Ranking four arrangements of HeH₃³⁺ at R = 1 bohr

Two electrons (three for doublets and quartets) move in the continuum around fixed charges Z = 2, 1, 1 and 1. In atomic units Ĥ is the sum of h = −∇²/2 − ΣZ/r for each electron and the Coulomb energies among the electrons and among the centres. With R = 1, the shapes are:
(a) H(1), He, H(2) and H(3) lie on a line in that order, with spacing R (C∞v)
(b) He, H(1), H(2) and H(3) lie on a line in that order, with spacing R (C∞v)
(c) H(1), H(2) and H(3) form an equilateral triangle, at a distance R from He at its centre (D3h)
(d) He, H(1), H(2) and H(3) form a regular tetrahedron of edge R (C3v)
How are their lowest singlets, triplets, doublets and quartets ordered?

Bounds are rounded outwards (lower ones down, upper ones up). Widths come from the printed bounds.

Each shape's own Coulomb energy, and certified bounds on its lowest one-electron levels, are:

shape | centres' energy | lower bounds on the levels of h
(a) | 1/1 + 2·2/1 + 1/2 + 2/2 + 1/3 ≈ 6.833 | 1σ −4.487, 2σ −2.963, 3σ −2.107
(b) | 2·1/1 + 2/1 + 1/2 + 2/2 + 2/3 ≈ 6.167 | 1σ −4.017, 2σ −3.050, 3σ −2.064
(c) | 3·2/1 + 3·1/1.732 ≈ 7.732 | 1a₁′ −4.922, 1e′ −2.736, 1a₂″ −2.239
(d) | 3·1/1 + 3·2/1 = 9 | 1a₁ −5.242, 2a₁ −3.092, 1e −2.690

The electrons' repulsion is positive, so filling those levels gives a lower bound, called bare. Bazley's bound restores part of the repulsion, by the Cauchy–Schwarz inequality 1/r₁₂ ≥ (Q r₁₂ Q)⁻¹ on a set Q of orbital pairs. Correlated Gaussians give the upper bound. If that lies below Bazley's bound ρ on the next level of the same symmetry (or a later one, if several are treated together), their residual, weighted by the inverse kinetic energy, gives a third lower bound (Temple and Lehmann). The lowest singlet has no node and so is totally symmetric, while for other spins the lower bounds are taken over every symmetry and Gaussians are tried in the likeliest. The leading configurations' weights are uncertified. Energies below include the centres' own, unrounded. Each enclosure's width is divided by the difference between the table's highest and lowest upper bounds, and braces group overlapping enclosures.

singlet | lowest found | bare | Bazley | best enclosure | width
(a) | ¹Σ⁺ (1σ)² 95% | −2.141 | −1.026 | [−0.9551056, −0.9550606] | 0.0063%
(b) | ¹Σ⁺ (1σ)² 90% | −1.868 | −0.891 | [−0.8450398, −0.8449543] | 0.012%
(c) | ¹A₁′ (1a₁′)² 97% | −2.112 | −0.920 | [−0.85357622, −0.85356627] | 0.0014%
(d) | ¹A₁ (1a₁)² 97% | −1.484 | −0.307 | [−0.2456800, −0.2456531] | 0.0038%

So (a) < (c) < (b) < (d), with (a) the lowest of these by at least 0.10148438. Of 6 comparisons with the upper bounds, the bare bounds settle 0, Bazley's 5 and the best 6. Without the centres' energy the order is (d) < (c) < (a) < (b).

triplet | lowest found | bare | Bazley | best enclosure | width
(a) | ³Σ⁺ 1σ 2σ 98% | −0.617 | 0.004 | [0.019599, 0.019748] | 0.0083%
(b) | ³Σ⁺ 1σ 2σ 98% | −0.901 | −0.365 | [−0.3543918, −0.3543221] | 0.0039%
(c) | ³E′ 1a₁′ 1e′ 98% | 0.074 | 0.773 | [0.783874, 0.784010] | 0.0076%
(d) | ³A₁ 1a₁ 2a₁ 99% | 0.666 | 1.421 | [1.434623, 1.434805] | 0.010%

So (b) < (a) < (c) < (d), with (b) the lowest of these by at least 0.3739211. Of 6 comparisons with the upper bounds, the bare bounds settle 4, Bazley's 6 and the best 6. Without the centres' energy the order is (d) < (c) < (a) < (b).

doublet | lowest found | bare | Bazley | best enclosure | width
(a) | ²Σ⁺ | −5.104 | −2.703 | [−2.6171, −2.5976] | 2.0%
(b) | ²Σ⁺ | −4.918 | −2.760 | [−2.6962, −2.6814] | 1.5%
(c) | ²E′ | −4.848 | −2.247 | [−2.2223, −2.1574] | 6.7%
(d) | ²A₁ | −4.576 | −1.807 | [−1.7395, −1.7079] | 3.2%

So (b) < (a) < (c) < (d), with (b) the lowest of these by at least 0.0643. Of 6 comparisons with the upper bounds, the bare bounds settle 0, Bazley's 5 and the best 6. Without the centres' energy the order is (d) < (c) < (a) < (b).

quartet | lowest found | bare | Bazley | best enclosure | width
(a) | ⁴Σ⁺ | −2.724 | −1.112 | [−1.1060, −1.0770] | 2.0%
(b) | ⁴Σ⁺ | −2.965 | −1.414 | [−1.414, −1.3897] | 1.6%
(c) | ⁴A₂′ | −2.662 | −0.727 | [−0.7151, −0.7006] | 0.98%
(d) | ⁴E | −2.024 | 0.055 | [0.0561, 0.0861] | 2.0%

So (b) < (a) < (c) < (d), with (b) the lowest of these by at least 0.2837. Of 6 comparisons with the upper bounds, the bare bounds settle 0, Bazley's 6 and the best 6. Without the centres' energy the order is (d) < (c) < (a) < (b).